Does a stack of four dielectric layers reflect at every angle up to 60°?

An infinite stack of period 1 has thicknesses d = 0.3, 0.1, 0.3 and 0.3 and permittivities ε = 12.5, 16, 12.5 and 8. Let ν be the period over the vacuum wavelength, and λ = (2πν)². Light that has angle θ in vacuum obeys −(p u′)′ = λ w u, with p = 1 and w = ε − sin²θ for TE waves, or p = 1/ε and w = 1 − sin²θ/ε for TM waves. The first gap runs from ν₁ to ν₂. Is any frequency in it for both polarizations and all θ ≤ 60°?

Bounds are rounded outwards (lower ones down, upper ones up). Percentages come from the printed numbers.

As θ grows w falls, so by min–max every edge rises, and only ν₂ at 0° and ν₁ at 60° matter. At 0° the two polarizations have the same bands, so start there with TE. The edges are the two lowest antiperiodic eigenvalues λⱼ = 1/xⱼ, and by Hadamard's theorem the period's transfer matrix has (2 + tr T)/4 = Π(1 − λxⱼ). A layer with r = d/p, m = wd and φ² = λrm multiplies (u, pu′) by [[cos φ, r sin φ/φ], [−λm sin φ/φ, cos φ]]. The running product T is a power series with exact rational coefficients, shown here cut short and rounded:

through layer | r | m | T₁₁ | T₁₂ | T₂₁ | T₂₂
1 | 0.3 | 3.75 | 1 − 0.5625λ + 0.052734λ² | 0.3 − 0.05625λ | −3.75λ + 0.703125λ² | 1 − 0.5625λ + 0.052734λ²
2 | 0.1 | 1.6 | 1 − 1.0175λ + 0.17911λ² | 0.4 − 0.13917λ | −5.35λ + 1.9458λ² | 1 − 1.1225λ + 0.20160λ²
3 | 0.3 | 3.75 | 1 − 3.185λ + 1.6889λ² | 0.7 − 0.75717λ | −9.1λ + 9.4739λ² | 1 − 3.185λ + 1.6889λ²
4 | 0.3 | 2.4 | 1 − 6.275λ + 6.0268λ² | 1 − 2.0007λ | −11.5λ + 20.682λ² | 1 − 5.225λ + 4.8759λ²

The full, unrounded product has
(2 + tr T)/4 ≈ 1 − 2.875 λ + 2.725677 λ² − 1.032662 λ³ + 0.2094952 λ⁴ − 0.02643897 λ⁵ + …

The xⱼ are the Green's operator's eigenvalues, all positive, and Newton's identities give its traces sₙ = Σ xⱼⁿ:
s₁ = Σr Σm/4 = 1×11.5/4 = 2.875
s₂ ≈ 2.875 s₁ − 2.725677 × 2 ≈ 2.814271
s₃ ≈ 2.875 s₂ − 2.725677 s₁ + 1.032662 × 3 ≈ 3.352694
s₄ ≈ 2.875 s₃ − 2.725677 s₂ + 1.032662 s₁ − 0.2094952 × 4 ≈ 4.099124
s₅ ≈ 2.875 s₄ − 2.725677 s₃ + 1.032662 s₂ − 0.2094952 s₁ + 0.02643897 × 5 ≈ 5.082707

Since x₁ ≤ s₁, ν₁ ≥ 0.0938 (Lyapunov, Krein). The ratio sₙ/sₙ₋₁ bounds x₁ from below, being a weighted mean of the xⱼ. Likewise the roots of (s₃ − xs₂)(s₅ − xs₄) = (s₄ − xs₃)² are Ritz values, and bound x₁ and x₂ from below. From these s₂ to s₅, x² − 1.89857x + 0.805255 ≈ 0, so x₁ ≥ 1.2589 and x₂ ≥ 0.639. Each leaves less of s₅ for the other: x₁⁵ + x₂⁵ ≤ s₅, with x₂ ≤ x₁, gives x₁ ≤ 1.3785 and x₂ ≤ 1.14. The exact traces confirm all four. Without rounding, in terms of ν = 1/(2π√x), and ending at other traces, against a true gap of about 0.01919 (uncertified, from the roots of 2 + tr T):

last trace | ν₁ | ν₂ | share of the gap proved
1 | ≥ 0.0938 | ≥ 0.132 | none
2 | [0.122, 0.161] | ≥ 0.146 | none
3 | [0.130, 0.146] | ≥ 0.146 | none
4 | [0.133, 0.144] | [0.147, 0.426] | 15.6%
5 | [0.1355, 0.1419] | [0.149, 0.200] | 37.0%
6 | [0.1378, 0.1395] | [0.1540, 0.1625] | 75.6%
7 | [0.13850, 0.13868] | [0.1571, 0.1584] | 96.0%
8 | [0.138574, 0.138592] | [0.15768, 0.15785] | 99.5%
9 | [0.1385814, 0.1385833] | [0.157760, 0.157781] | 99.9%

For TM at 60°:

through layer | r | m | T₁₁ | T₁₂ | T₂₁ | T₂₂
1 | 3.75 | 0.282 | 1 − 0.52875λ + 0.046596λ² | 3.75 − 0.66094λ | −0.282λ + 0.0497025λ² | 1 − 0.52875λ + 0.046596λ²
2 | 1.6 | 0.0953125 | 1 − 1.0562λ + 0.17887λ² | 5.35 − 1.8335λ | −0.37731λ + 0.12402λ² | 1 − 0.96242λ + 0.15996λ²
3 | 3.75 | 0.282 | 1 − 2.9999λ + 1.4984λ² | 9.1 − 8.9324λ | −0.65931λ + 0.67108λ² | 1 − 2.9999λ + 1.4984λ²
4 | 2.4 | 0.271875 | 1 − 4.9085λ + 4.2775λ² | 11.5 − 19.362λ | −0.93119λ + 1.7313λ² | 1 − 5.8002λ + 5.1924λ²

The full, unrounded product has
(2 + tr T)/4 ≈ 1 − 2.677164 λ + 2.367480 λ² − 0.8367719 λ³ + 0.1583728 λ⁴ − 0.01864736 λ⁵ + …

s₁ = Σr Σm/4 = 11.5×0.9311875/4 = 2.6771640625
s₂ ≈ 2.677164 s₁ − 2.367480 × 2 ≈ 2.432247
s₃ ≈ 2.677164 s₂ − 2.367480 s₁ + 0.8367719 × 3 ≈ 2.683707
s₄ ≈ 2.677164 s₃ − 2.367480 s₂ + 0.8367719 s₁ − 0.1583728 × 4 ≈ 3.033112
s₅ ≈ 2.677164 s₄ − 2.367480 s₃ + 0.8367719 s₂ − 0.1583728 s₁ + 0.01864736 × 5 ≈ 3.470998

From these s₂ to s₅, x² − 1.72772x + 0.659297 ≈ 0, so x₁ ≥ 1.1587 and x₂ ≥ 0.568. Then x₁ ≤ 1.2782 and x₂ ≤ 1.07. The exact traces confirm all four. Without rounding, in terms of ν = 1/(2π√x), and ending at other traces, against a true gap of about 0.01824:

last trace | ν₁ | ν₂ | share of the gap proved
1 | ≥ 0.0972 | ≥ 0.137 | none
2 | [0.127, 0.167] | ≥ 0.151 | none
3 | [0.135, 0.152] | ≥ 0.151 | none
4 | [0.138, 0.150] | [0.152, 0.457] | 11.0%
5 | [0.1407, 0.1479] | [0.154, 0.211] | 33.4%
6 | [0.1434, 0.1454] | [0.1585, 0.1681] | 71.8%
7 | [0.14420, 0.14445] | [0.1618, 0.1633] | 95.1%
8 | [0.144303, 0.144328] | [0.16245, 0.16264] | 99.4%
9 | [0.1443130, 0.1443155] | [0.162541, 0.162564] | 99.9%

So ν₁ at 60° lies in [0.1443130, 0.1443155] for TM, and nine traces likewise put it in [0.14275, 0.14276] for TE, against [0.157760, 0.157781] for ν₂ at 0°. Hence 0.1443155 < ν < 0.157760 is in the gap throughout, which is 70% of the gap proved at 0°.